Error bounds on the dipole moment μ_z of hydrogen sulfide

Hydrogen sulfide, H₂S, lies in the yz plane, with z pointing from S along the bisector of its two equal bonds. It has S–H = 1.35 Å and ∠HSH = 92°. Ĥ is the Coulomb Hamiltonian of 8 electrons (10 more are frozen) in 6 orbitals: 4a₁² 2b₂² 5a₁² 2b₁² of Hartree–Fock (RHF) in cc-pVDZ, and the 2 virtual combinations closest to the STO-3G space. Its rounded integrals define a finite-basis problem, not the continuum one. Energies are in mEh, with totals counted from E(RHF) = −398.694 Eh. The Fock levels are 4a₁ −976 (73% on S), 2b₂ −581 (52% on H), 5a₁ −495 (79% on S), 2b₁ −380 (100% on S), 3b₂ 370 (52% on S) and 6a₁ 446 (52% on H). Percentages are uncertified weights of orbitals on sets of like atoms and, below, of vectors in excitations i → a of the RHF determinant (only the largest are listed).

ψ is the lowest of 37 ¹A₁ states (in C₂v), and A is the dipole moment μ_z, Σqz over all charges q, about the centre of nuclear charge (in D). Operators are projected on these states. Atomic orbitals are the valence STO-3G functions, projected on the active orbitals and Löwdin-orthogonalized. Enclose ⟨A⟩ in ψ from the means E, a and standard deviations σ, Δ of Ĥ, A in trial states φ: the normalized Møller–Plesset wavefunctions through a given order. A sharp floor under the second level may be used. Bounds are rounded outwards. Widths are taken from the printed bounds; other table entries, intermediate steps and diagnostics use unrounded values.

As an exception, ratios quoted in the text come from the printed numbers. Bounds on sin θ and the margin after ± are rounded up, and the worst-case cos θ down.

The one-electron matrix of A has the rounded eigenvalues −4.47, −4.1, −1.74, 0.36, 0.67, 3.14, and the frozen electrons add 5.00. Filling the unrounded ones from either end with 4 pairs gives A₋ = −14.9 ≤ A ≤ A₊ = 9.9. Shell by shell, RHF gives 5.002 (frozen electrons) − 2×0.960 (4a₁) − 2×1.962 (2b₂) + 2×0.708 (5a₁) + 2×0.361 (2b₁) ≈ 1.30. The determinant's Δ² = 2×2.37² (2b₂ → 3b₂) + 2×2.03² (5a₁ → 6a₁) + … ≈ 4.43², and its σ² = 216² is 22% 2b₂ 5a₁ → 3b₂ 6a₁, 19% 2b₂² → 3b₂² and 13% 4a₁ 2b₂ → 3b₂ 6a₁. The second ¹A₁ level (63% 5a₁ → 6a₁), rounded down, is β = 550. A verified Cholesky factorization of Ĥ − β plus a rank-one term proves that only ψ lies below it (this step needs the whole matrix, and is not timed below).

Write ψ = φ cos θ + χ sin θ, with χ ⊥ φ. Any admixture of levels above β adds to the spread of φ's energy, so (Temple, Eckart) tan θ ≤ σ/(β − E), which for order 1 is 73.59/(550 + 29.6): at worst, sin θ = 0.1260 and cos θ = 0.9920. If B ⪰ 0 has mean b in φ, Cauchy–Schwarz gives ⟨B⟩ ≥ ⟨ψ|B|φ⟩²/b ≥ (b cos θ − Δ sin θ)²/b for a positive bracket (Weinhold). Here a = 1.28 and Δ = 4.087. For B = A + 14.9 the bracket is 16.18×0.9920 − 4.087×0.1260 = 15.54, so ⟨A⟩ ≥ −14.9 + 15.54²/16.18 ≈ 0.0. For B = 9.9 − A the bracket is 8.62×0.9920 − 4.087×0.1260 = 8.04, so ⟨A⟩ ≤ 9.9 − 8.04²/8.62 ≈ 2.5. Without Δ, the bound a ± (A₊ − A₋) sin θ = 1.28 ± 3.13 is 2.5 times as wide.

The same steps for each trial state, with the milliseconds taken to find it, give:
φ | dimension | ms | E | σ | a | Δ | sin θ ≤ | lower | upper
RHF | 1 | <0.1 | 0.0 | 216 | 1.30 | 4.43 | 0.366 | −3.8 | 5.2
order 1 | 18 | 0.2 | −29.6 | 73.6 | 1.28 | 4.09 | 0.126 | 0.0 | 2.5
order 2 | 37 | 0.3 | −33.2 | 28.7 | 1.25 | 3.99 | 0.0492 | 0.81 | 1.66
order 3 | 37 | 0.3 | −33.7 | 11.7 | 1.23 | 3.96 | 0.0202 | 1.06 | 1.40
order 4 | 37 | 0.4 | −33.8 | 4.85 | 1.22 | 3.96 | 0.00832 | 1.15 | 1.29
order 6 | 37 | 0.5 | −33.8 | 0.821 | 1.217 | 3.95 | 0.00141 | 1.205 | 1.228
order 8 | 37 | 0.6 | −33.8 | 0.138 | 1.2160 | 3.95 | 0.000237 | 1.2141 | 1.2179

The RHF value, 1.29647, is first excluded by order 4, and order 8 proves that correlation in this space lowers ⟨A⟩ by 0.0785 to 0.0824 D. ⟨A⟩ is positive, as order 2 is the first to prove. The width at order 8 is 4.7% of 0.0806, the distance from RHF's 1.2965 to the uncertified true 1.2159.

Diagonalization (uncertified) gives E₀ = −33.78 and ⟨A⟩ = 1.21590, and locates the slack. For some of the trial states, the table compares the bound on sin θ that an exact E₀ would allow with the true value, and then shows what the error χ is made of and how much it changes ⟨A⟩:
φ | E − E₀ | Eckart's √((E − E₀)/(β − E₀)) | true sin θ | χ | unsigned cosine of χ and (A − a)φ | linear term, sin 2θ ⟨χ, Aφ⟩ | ⟨A⟩ − a
order 1 | 4.2 | 0.085 | 0.058 | 91% doubles | 0.14 | −0.068 | −0.069
order 2 | 0.62 | 0.033 | 0.023 | 82% doubles | 0.16 | −0.029 | −0.029
order 3 | 0.099 | 0.014 | 0.0090 | 73% doubles | 0.17 | −0.012 | −0.012
order 4 | 0.016 | 0.0053 | 0.0037 | 65% doubles | 0.16 | −0.0047 | −0.0048
order 6 | 0.00045 | 0.00088 | 0.00062 | 54% doubles | 0.15 | −0.00071 | −0.00071

At order 2, the bound on sin θ is 2.1 times the truth: it allows for an error only 584 above E₀, while the root-mean-square excitation is 1270. For order 2, (A − a)φ is 97% singles and χ mainly doubles, and taking the two as parallel overstates the linear term 6.2-fold.

With order 8's sin θ ≤ 0.000237, other observables are bounded too:
observable | range | RHF | a | Δ | lower | upper
S–H spin correlation, the scalar product of the valence spins on the two atoms, averaged over the 2 such bonds | [−1, 0] | −0.3741 | −0.45811 | 0.369 | −0.45829 | −0.45793
mean square charge of S, (n − 6)², where n counts the electrons in its valence atomic orbitals | [0, 4] | 0.9977 | 0.76187 | 1.01 | 0.76139 | 0.76236

Varying S–H, with new orbitals, order 8 gives:
S–H | β − E | σ | sin θ ≤ | range | a | Δ | lower | upper
1.20 Å | 712 | 0.0710 | 9.98×10⁻⁵ | [−14.1, 9.4] | 1.2615 | 3.69 | 1.2607 | 1.2623
1.35 Å | 584 | 0.138 | 0.000237 | [−14.9, 9.9] | 1.2160 | 3.95 | 1.2141 | 1.2179
1.60 Å | 422 | 0.354 | 0.000838 | [−16.2, 11] | 1.039 | 4.34 | 1.031 | 1.046
1.80 Å | 326 | 0.642 | 0.00197 | [−17.4, 11.9] | 0.829 | 4.57 | 0.810 | 0.847
2.20 Å | 198 | 1.73 | 0.00875 | [−19.9, 14] | 0.36 | 4.74 | 0.27 | 0.45

So ⟨A⟩ falls at each step from 1.20 Å to 2.20 Å.